O(5) quantum rotors on the square lattice

Each site of the infinite square lattice has a unit vector n with 5 components, whose squared angular momentum L² has levels l(l + 3). A site has 4 neighbours.
H = ½ Σ L_i² − 16 Σ_⟨ij⟩ n_i·n_j.
Bound the ground-state energy per site, e.

Bounds are rounded outwards (lower ones down, upper ones up). Gaps come from the printed bounds.

Write the coupling as −32n·γn, where the matrix γ has 1/4 on bonds. Then −1 ≤ γ ≤ 1, and dropping L² gives e ≥ −32. Next give each bond the share |γ_ij| of its ends' kinetic energy. Its ground state is rotation invariant, and there it is |γ_ij| times the pendulum L² − 64 cos θ, with cos θ = n_i·n_j, which is tridiagonal on the zonal harmonics C_l, since cos θ C_l = ((l + 3)C_(l+1) + l C_(l−1))/(2l + 3). Its off-diagonal entries are negative, so putting any positive numbers in place of the C_l bounds it by the least ratio of a row's value to its C_l. Successive ratios C_l/C_(l−1) = 0.684, 0.57, 0.477, 0.402, 0.342, 0.303, 0.346, 1, 1, … give at least −43.92. The shares add up to ½ per site, so e ≥ −21.960.

Completing a square gives L_i² ≥ div F_i − F_i² for any tangent field F_i. For a matrix B = b(γ), let F_i be the part of (Bn)_i tangent to the sphere, and s = n_i·(Bn)_i. Then L_i² ≥ 4(B_ii − s) + s² − (Bn)_i², and s² − 4s ≥ −4. What is left of H is a quadratic form in unit vectors, which its extreme eigenvalue bounds, so
e ≥ 2 tr b − 2 − ½ max(b² + 64γ),
with the trace taken per site and the maximum over −1 ≤ γ ≤ 1. Closed walks give tr γ² = 4/4² = 1/4, tr γ⁴ = 36/4⁴ and tr γ⁶ = 400/4⁶, while tr γ = tr γ³ = tr γ⁵ = 0.
b = 6.22 − 5.14γ has tr b = 6.22 and b² + 64γ = 38.6884 + 0.0584γ + 26.4196γ² ≤ 65.167, so e ≥ −22.144.
b = 7.9 − 4.86γ − 2.56γ² has tr b = 7.26 and b² + 64γ = 62.41 − 12.788γ − 16.8284γ² + 24.8832γ³ + 6.5536γ⁴ ≤ 64.231, so e ≥ −19.596.
b = 8 − 4γ − 2.2γ² − 1.51γ³ has tr b = 7.45 and b² + 64γ = 64 − 19.2γ² − 6.56γ³ + 16.92γ⁴ + 6.644γ⁵ + 2.2801γ⁶ ≤ 64.085, so e ≥ −19.143.
The spherical model's b = √(64 − 64γ) has tr b ≥ 7.6645 by Gauss quadrature, so e ≥ −18.671, which is the spin-wave energy less 2.

From above, independent rotors with |ψ|² = exp(κ cos θ) have ⟨cos θ⟩ = m(κ) = I_(5/2)(κ)/I_(3/2)(κ) and energy ½κm − 32m². At κ = 14, m = 0.86264 and e ≤ −17.774. If |ψ|² is the distribution of the directions of correlated Gaussian vectors, the bound is only −16.098.

The table collects the lower bounds, by the degree of b. Gaps to −17.774 are relative to the best trial state's zero-point energy, −17.774 + 32 = 14.226.
method | e ≥ | gap | seconds
single bonds | −21.960 | 29% | –
degree 1 | −22.144 | 31% | 0.006
degree 2 | −19.596 | 13% | 0.01
degree 3 | −19.143 | 9.6% | 0.01
degree 5 | −18.831 | 7.4% | 0.02
degree 8 | −18.721 | 6.7% | 0.08
square root | −18.671 | 6.3% | 0.08
So −18.671 ≤ e ≤ −17.774. Second-order perturbation theory gives −(2 × 256)/20 ≈ −25.600, below the proved floor. Spin waves give −32 + 2 × 7.665 ≈ −16.67, above a trial state.
The structure factor S(k) averages to n² = 1 over the zone. For k ≠ 0, reflection positivity caps each component's susceptibility at 1/ε, with ε = 64(1 − γ(k)), and its double commutator with H is 4/5. So S(k) ≤ ½√(20/ε), whose average is at most ½√20 × 0.161. The rest, at least 0.63, must sit at k = 0, which proves long-range order.

With N components, the coupling scaled as N(N − 1), and the better lower bound's gap relative to the size of the upper bound:
N | factor | e ≥ (bonds) | e ≥ (square root) | e ≤ | state | gap
2 | 0.1 | −2.342 | −2.114 | −1.996 | product | 5.9%
3 | 0.3 | −6.76 | −5.91 | −5.60 | product | 5.5%
9 | 3.6 | −77.74 | −65.04 | −62.04 | product | 4.8%
16 | 12 | −257.00 | −213.00 | −204.00 | Gaussian | 4.4%
32 | 49.6 | −1055.80 | −870.65 | −852.32 | Gaussian | 2.2%